Charge transfer with four strictly correlated electrons on 9 sites of a kagome lattice

A finite lattice model has four electrons, at most one per site. Along two unit vectors at 60°, the sites are A (2,0), B (4,0), C (1,1), D (2,1), E (3,1), F (4,1), G (0,2), H (0,3), J (1,3):

    A   B
   C D E F
  G
   H J

The Coulomb pair energy 36/r is rounded to w = 36, 21, 18, 14, 12, 10, 10 at squared distances r² = 1, 3, 4, 7, 9, 12, 13. For 0 ≤ x ≤ 0.9 the mean occupations are ρ = A 0.4, B 0.9 − x, C 0.3, D 1 − x, E 0.6, F 0.5, G 0.1 + x, H x, J 0.2. A plan is a mixture of configurations (lists of occupied sites) with these means, and V(x) is the least mean repulsion of any plan.

The pair energies are
   B  C  D  E  F  G  H  J
A 18 36 36 21 14 18 14 14
B    14 21 36 36 10 10 12
C       36 18 12 36 21 18
D          36 18 21 18 21
E             36 14 14 18
F                10 10 14
G                   36 21
H                      36

Lower bounds. For a potential u on the sites, let c be the least of repulsion minus summed u over the 126 configurations. Averaging over a plan gives V(x) ≥ c + Σ u_i ρ_i(x), a line of slope u_G + u_H − u_B − u_D. Each u below is optimal at the stated x, and a configuration that attains c is in brackets.
1. At x = 0, u = (32, 36, 26, 57, 54, 30, 3, 0, 9) has c = 143 − 155 = −12 (ABDF) and Σuρ = 159.5 − 90x, so V ≥ 147.5 − 90x.
2. At x = 0.9, u = (0, 3, 22, 11, 18, 3, 36, 36, 22) has c = 117 − 90 = 27 (AEGH) and Σuρ = 40.6 + 58x, so V ≥ 67.6 + 58x.
3. Lines 1 and 2 cross at x ≈ 0.54, where u = (13, 9, 18, 35, 31, 7, 16, 9, 0) has c = 117 − 71 = 46 (ADFG) and Σuρ = 77.4 − 19x, so V ≥ 123.4 − 19x.
4. Lines 1 and 3 cross at x ≈ 0.34, where u = (24, 23, 28, 46, 42, 20, 7, 0, 3) has c = 117 − 97 = 20 (ADFG) and Σuρ = 121.2 − 62x, so V ≥ 141.2 − 62x.
5. Lines 2 and 3 cross at x ≈ 0.72, where u = (1, 4, 19, 12, 17, 2, 26, 11, 0) has c = 93 − 31 = 62 (ABGJ) and Σuρ = 35.5 + 21x, so V ≥ 97.5 + 21x.
6. Lines 1 and 4 cross at x ≈ 0.23, where u = (28, 30, 25, 50, 49, 27, 4, 0, 7) has c = 119 − 114 = 5 (ABEJ) and Σuρ = 140.4 − 76x, so V ≥ 145.4 − 76x.
7. Lines 3 and 4 cross at x ≈ 0.41, where u = (17, 13, 21, 39, 35, 10, 7, 0, 3) has c = 117 − 73 = 44 (ADFG) and Σuρ = 91.1 − 45x, so V ≥ 135.1 − 45x.
8. Lines 3 and 5 cross at x ≈ 0.65, where u = (15, 9, 28, 26, 22, 7, 26, 11, 0) has c = 93 − 50 = 43 (ABGJ) and Σuρ = 67.8 + 2x, so V ≥ 110.8 + 2x.
9. Lines 2 and 5 cross at x ≈ 0.81, where u = (0, 3, 22, 11, 18, 3, 31, 31, 17) has c = 117 − 80 = 37 (AEGH) and Σuρ = 39.1 + 48x, so V ≥ 76.1 + 48x.
10. Lines 1 and 6 cross at x = 0.15, where u = (31, 32, 26, 54, 51, 27, 3, 0, 7) has c = 122 − 124 = −2 (ABDJ) and Σuρ = 148.8 − 83x, so V ≥ 146.8 − 83x.
11. Lines 4 and 7 cross at x ≈ 0.36, where u = (17, 16, 21, 39, 35, 13, 7, 0, 3) has c = 117 − 76 = 41 (ADFG) and Σuρ = 95.3 − 48x, so V ≥ 136.3 − 48x.
12. Lines 5 and 9 cross at x ≈ 0.79, where u = (0, 3, 19, 11, 17, 2, 27, 12, 1) has c = 117 − 56 = 61 (AEGH) and Σuρ = 33.5 + 25x, so V ≥ 94.5 + 25x.

Upper bounds. At both ends, and wherever the highest line changes, a plan attains it:
x = 0: 0.3 ABDF + 0.2 BCDE + 0.2 BDEJ + 0.1 ADEF + 0.1 BCDF + 0.1 BDEG costs 0.3·143 + 0.2·161 + 0.2·144 + 0.1·161 + 0.1·137 + 0.1·138 = 147.5.
Lines 1 and 10, x = 0.7/7 = 0.1: 0.3 BCDF + 0.2 ADEF + 0.2 BDEG + 0.1 ABDJ + 0.1 ABEJ + 0.1 BDEH costs 0.3·137 + 0.2·161 + 0.2·138 + 0.1·122 + 0.1·119 + 0.1·135 = 138.5.
Lines 10 and 6, x = 1.4/7 = 0.2: 0.3 BDEG + 0.2 ABEJ + 0.2 ADFH + 0.2 BCDF + 0.1 CDEF costs 0.3·138 + 0.2·119 + 0.2·110 + 0.2·137 + 0.1·156 = 130.2.
Lines 6 and 4, x = 4.2/14 = 0.3: 0.3 ADFH + 0.3 BDEG + 0.2 BCEJ + 0.1 AEFG + 0.1 BCDF costs 0.3·110 + 0.3·138 + 0.2·116 + 0.1·113 + 0.1·137 = 122.6.
Lines 4 and 11, x = 4.9/14 = 0.35: 0.25 ADFH + 0.2 BCEJ + 0.2 BDEG + 0.1 ADFG + 0.1 BCEH + 0.05 AEFG + 0.05 BDFG + 0.05 DEFG costs 0.25·110 + 0.2·116 + 0.2·138 + 0.1·117 + 0.1·113 + 0.05·113 + 0.05·116 + 0.05·135 = 119.5.
Lines 11 and 7, x = 1.2/3 = 0.4: 0.2 ADFH + 0.2 BCEH + 0.1 ADFG + 0.1 AEFG + 0.1 BCEJ + 0.1 BDEG + 0.1 BDGJ + 0.1 DEFG costs 0.2·110 + 0.2·113 + 0.1·117 + 0.1·113 + 0.1·116 + 0.1·138 + 0.1·106 + 0.1·135 = 117.1.
Lines 7 and 3, x = 11.7/26 = 0.45: 0.3 BCEH + 0.15 ADFH + 0.15 BDGJ + 0.15 DEFG + 0.1 ADFG + 0.1 AEFG + 0.05 AEGJ costs 0.3·113 + 0.15·110 + 0.15·106 + 0.15·135 + 0.1·117 + 0.1·113 + 0.05·106 = 114.85.
Lines 3 and 8, x = 12.6/21 = 0.6: 0.3 BCEH + 0.3 DFGH + 0.2 AEGJ + 0.1 ADFG + 0.1 AEFG costs 0.3·113 + 0.3·113 + 0.2·106 + 0.1·117 + 0.1·113 = 112.
Lines 8 and 5, x = 13.3/19 = 0.7: 0.3 DFGH + 0.2 AEGH + 0.1 AEGJ + 0.1 AFGJ + 0.1 BCEG + 0.1 BCEH + 0.1 CEFH costs 0.3·113 + 0.2·117 + 0.1·106 + 0.1·91 + 0.1·128 + 0.1·113 + 0.1·111 = 112.2.
Lines 5 and 12, x = 3/4 = 0.75: 0.3 AEGH + 0.25 DFGH + 0.15 CEFH + 0.1 BCGJ + 0.05 AEGJ + 0.05 AFGJ + 0.05 BEGH + 0.05 CEFG costs 0.3·117 + 0.25·113 + 0.15·111 + 0.1·111 + 0.05·106 + 0.05·91 + 0.05·120 + 0.05·126 = 113.25.
Lines 12 and 9, x = 18.4/23 = 0.8: 0.2 AEGH + 0.2 AFGH + 0.2 CEGJ + 0.2 DFGH + 0.1 BEGH + 0.1 CEFH costs 0.2·117 + 0.2·102 + 0.2·125 + 0.2·113 + 0.1·120 + 0.1·111 = 114.5.
Lines 9 and 2, x = 8.5/10 = 0.85: 0.25 AFGH + 0.15 AEGH + 0.15 CEGJ + 0.15 DFGH + 0.1 CEGH + 0.1 EFGH + 0.05 BEGH + 0.05 CEHJ costs 0.25·102 + 0.15·117 + 0.15·125 + 0.15·113 + 0.1·139 + 0.1·120 + 0.05·120 + 0.05·125 = 116.9.
x = 0.9: 0.3 AFGH + 0.2 CEGH + 0.1 AEGH + 0.1 CEGJ + 0.1 DFGH + 0.1 EFGH + 0.1 EGHJ costs 0.3·102 + 0.2·139 + 0.1·117 + 0.1·125 + 0.1·113 + 0.1·120 + 0.1·139 = 119.8.
Mixing neighbouring plans attains it in between, so V is exact throughout. Its greatest sag below its end-to-end chord is 18.8, and relative to that the largest gap was 76% with 2 lines, 17% with 3, 16% with 4, 5.6% with 5, 5.3% with 6 or 7, 2.2% with 8, 1.9% with 9 and 0.91% with 10 or 11.

At a kink two potentials are optimal, so their difference stops a combination of counts n from fluctuating:
x | slope | in every optimal plan
0.1 | −90 → −83 | 3n(CGH) + 2n(A) + n(J) − n(B) = 2, and also n(ACGH) = 1
0.2 | −83 → −76 | n(G) − n(C) − 2n(BE) − 3n(A) − 4n(D) = −7, and also n(ACG) = 1
0.3 | −76 → −62 | 10n(CG) + 7n(H) + 3n(ADJ) = 13, and also n(CGH) = 1
0.35 | −62 → −48 | n(GHJ) = 1
0.4 | −48 → −45 | n(BF) = 1
0.45 | −45 → −19 | 13n(GH) + n(CFJ) = 14
0.6 | −19 → 2 | 10n(CG) + 2n(AH) − 9n(DE) = 3, and also n(AH) = 1
0.7 | 2 → 21 | 5n(GHJ) − 4n(C) − 9n(AD) = 1, and also n(ACD) = 1
0.75 | 21 → 25 | 2n(GHJ) + n(CEF) = 5
0.8 | 25 → 48 | 19n(H) + 16n(J) + 4n(G) + 3n(C) + n(EF) = 24, and also n(HJ) = 1
0.85 | 48 → 58 | n(GHJ) = 2
For any bias b between −45 and −19, V(x) − bx is least at x = 0.45.